Casimir inequalities for a spin-1 Heisenberg strip with three sites, one square and four pentagons per cell

Each cell n ∈ ℤ has spins aₙ, bₙ and cₙ of length 1 (ħ = 1), and

H = Σₙ [aₙ·bₙ + aₙ·cₙ + cₙ·bₙ₊₁ + bₙ·aₙ₊₁ + cₙ·cₙ₊₁].

Bound the ground-state energy per cell, e, in exact rationals by adding angular momenta.

Bounds and percentage ranges are rounded outwards (lower ends down, upper ends up), but a fraction's decimal after ≈ is rounded to the nearest. The gap and percentages come from the printed bounds.

Averaged over n, let x = ⟨aₙ·bₙ⟩, y = ⟨aₙ·cₙ + cₙ·bₙ₊₁⟩/2, z = ⟨bₙ·aₙ₊₁⟩ and u = ⟨cₙ·cₙ₊₁⟩, so that e = x + 2y + z + u. A block here is two groups of spins, with one coupling inside each and one between them. The pairs in a group of total length A add up to [A(A + 1) − Σs(s + 1)]/2, and groups of lengths A ≥ B have a scalar product in [−B(A + 1), AB]. A block's lowest level, averaged over its images under the lattice's symmetries, is a linear inequality on the means, and a linear program combines these.

Single bonds give x ≥ −2, y ≥ −2, z ≥ −2 and u ≥ −2, so e ≥ −2 − 4 − 2 − 2 = −10.

Blocks of three spins:
- b₁·(a₁ + a₂) ≥ −1×(2 + 1), so x + z ≥ −3 (the last optimum had −4).
- c₁·(a₁ + b₂) ≥ −1×(2 + 1), so y ≥ −3/2 (was −2).
- c₂·(c₁ + c₃) ≥ −1×(2 + 1), so u ≥ −3/2 (was −2).
Then e = (x + z) + 2y + u ≥ −3 − 3 − 3/2 = −15/2 = −7.5. An optimal point is x = −3/2, y = −3/2, z = −3/2, u = −3/2.

Blocks of four spins:
- a₂·(b₁ + b₂ + c₂) ≥ −1×(3 + 1), so x + y + z ≥ −4 (was −9/2).
- c₁·(a₁ + b₂ + c₂) ≥ −1×(3 + 1), so 2y + u ≥ −4 (was −9/2).
- c₂·(c₁ + a₂ + c₃) ≥ −1×(3 + 1), so y + 2u ≥ −4 (was −9/2).
Then e = (x + y + z) + (1/3)(2y + u) + (1/3)(y + 2u) ≥ −4 − 4/3 − 4/3 = −20/3 ≈ −6.6667. An optimal point is x = −5/3, y = −4/3, z = −1, u = −4/3.

Blocks of five spins:
- c₂·(c₁ + a₂ + b₃ + c₃) ≥ −1×(4 + 1), so y + u ≥ −5/2 (was −8/3).
Then e = (x + y + z) + (y + u) ≥ −4 − 5/2 = −13/2 = −6.5. An optimal point is x = −1, y = −1, z = −2, u = −3/2. Such blocks of six gain nothing in x, y, z and u alone.

Bring in the uncoupled p = ⟨bₙ·cₙ + cₙ·aₙ₊₁⟩/2, which must cancel in the end:
- (c₁ + a₂ + b₂ + c₂)² ≥ 0 puts its six pairs' sum at or above (0 − 4×2)/2, so x + 2y + u + 2p ≥ −4.
- With b₁ + a₂ of length 0, 1 or 2, −c₁·(b₁ + a₂) + b₁·a₂ is at least 0 − 2 = −2, −1 − 1 = −2 or −2 + 1 = −1, so z − 2p ≥ −2.
Then e = (x + 2y + u + 2p) + (z − 2p) ≥ −4 − 2 = −6. An optimal point is x = −3/2, y = −3/4, z = −3/2, u = −3/2, p = 1/4.

Bring in the uncoupled q = ⟨aₙ·aₙ₊₁ + bₙ·bₙ₊₁⟩/2 and r = ⟨bₙ·cₙ₊₁ + cₙ·aₙ₊₂⟩/2, which must cancel in the end:
- With b₁ + b₂ + c₂ of length 0, 1, 2 or 3, 3 a₂·(b₁ + b₂ + c₂) + b₁·b₂ + b₁·c₂ + b₂·c₂ is at least 0 − 3 = −3, −6 − 2 = −8, −9 + 0 = −9 or −12 + 3 = −9, so 3x + 3y + 3z + p + q + r ≥ −9.
- With c₁ + b₂ + c₂ of length 0, 1, 2 or 3, −b₁·(c₁ + b₂ + c₂) + c₁·b₂ + c₁·c₂ + b₂·c₂ is at least 0 − 3 = −3, −1 − 2 = −3, −2 + 0 = −2 or −3 + 3 = 0, so y + u − q − r ≥ −3.
- With a₁ + c₁ of length 0, 1 or 2, −a₂·(a₁ + c₁) + a₁·c₁ is at least 0 − 2 = −2, −1 − 1 = −2 or −2 + 1 = −1, so y − p − q ≥ −2.
- With c₁ + c₂ of length 0, 1 or 2, −b₁·(c₁ + c₂) + c₁·c₂ is at least 0 − 2 = −2, −1 − 1 = −2 or −2 + 1 = −1, so u − p − r ≥ −2.
Then e = (1/3)(3x + 3y + 3z + p + q + r) + (2/3)(y + u) + (1/6)(y + u − q − r) + (1/6)(y − p − q) + (1/6)(u − p − r) ≥ −3 − 5/3 − 1/2 − 1/3 − 1/3 = −35/6 ≈ −5.8333. An optimal point is x = −17/12, y = −1, z = −11/12, u = −3/2, p = 1/2, q = 1/2, r = 0.

All two-group blocks of up to six among seven consecutive spins (ordered a₁, b₁, c₁, a₂, …), with 12 unknowns, give e ≥ −440/81 ≈ −5.4321 from 6 inequalities, a separate certificate that is not printed. The uncoupled p, q and r were picked with hindsight, by trying subsets of the means in this program's certificate.

From above, take products of blocks in which two groups at full length are coupled to their least total spin. The projection theorem gives the moments, and a bond between blocks has their product. Periods of 1, 2 and 3 cells were searched.
- Single spins, repeated every two cells: point a₁, c₁, a₂ up and b₁, b₂, c₂ down. Then x = −1, y = (2×1 − 2×1)/4 = 0, z = −1 and u = −1, so e ≤ −3.
- Pairs, repeated every two cells: couple a₂ with b₂ to a singlet, so that ⟨a₂·b₂⟩ = −2; point a₁, c₂ up and b₁, c₁ down. Then x = (−1 − 2)/2 = −3/2, y = (−2×1 + 2×0)/4 = −1/2, z = 0 and u = −1, so e ≤ −7/2 = −3.5.
- Up to five spins, repeated every two cells: couple a₁ with b₁ to a singlet, so that ⟨a₁·b₁⟩ = −2; couple c₁ + a₂ (spin 2) with b₂ + c₂ (spin 2) to a singlet, so that, for example, ⟨c₁·b₂⟩ = −3/2. Then x = (−2 − 3/2)/2 = −7/4, y = (2×0 − 2×3/2)/4 = −3/4, z = 0 and u = (−3/2 + 0)/2 = −3/4, so e ≤ −4.

Numerically, locally translation-invariant density matrices on 7 spins certify e ≥ −4.983 (0.4 s for the best cluster tried), and a matrix-product state of bond dimension 32 certifies e ≤ −4.871 (0.8 s). The gap between the rational bounds −440/81 (from all two-group blocks) and −4 is 1.43, about 29% of |e| ≈ 4.871. By the numerical bounds, the rational lower bound's own error is 31 to 40% of that gap.

The matrix-product state has x = −0.9533, y = −0.9094, z = −1.1688, u = −0.9305, p = 0.3482, q = 0.2174 and r = 0.1651 (uncertified). Its excess over −35/6 is the sum of each inequality's slack times its multiplier:

inequality | slack | multiplier | product
3x + 3y + 3z + p + q + r ≥ −9 | 0.6362 | 1/3 | 0.2121
y + u ≥ −5/2 | 0.6601 | 2/3 | 0.4401
y + u − q − r ≥ −3 | 0.7776 | 1/6 | 0.1296
y − p − q ≥ −2 | 0.5250 | 1/6 | 0.0875
u − p − r ≥ −2 | 0.5562 | 1/6 | 0.0927

These products, from the rounded means, add up to 0.9620.

With coupling J on the u bonds, e = x + 2y + z + Ju. Leaving out the uncoupled pairs, the inequalities above give:

J | optimal x, y, z, u | e ≥
0 to 1 | −1, −3/2, −3/2, −1 | −11/2 − J
1 to 4 | −1, −1, −2, −3/2 | −5 − (3/2)J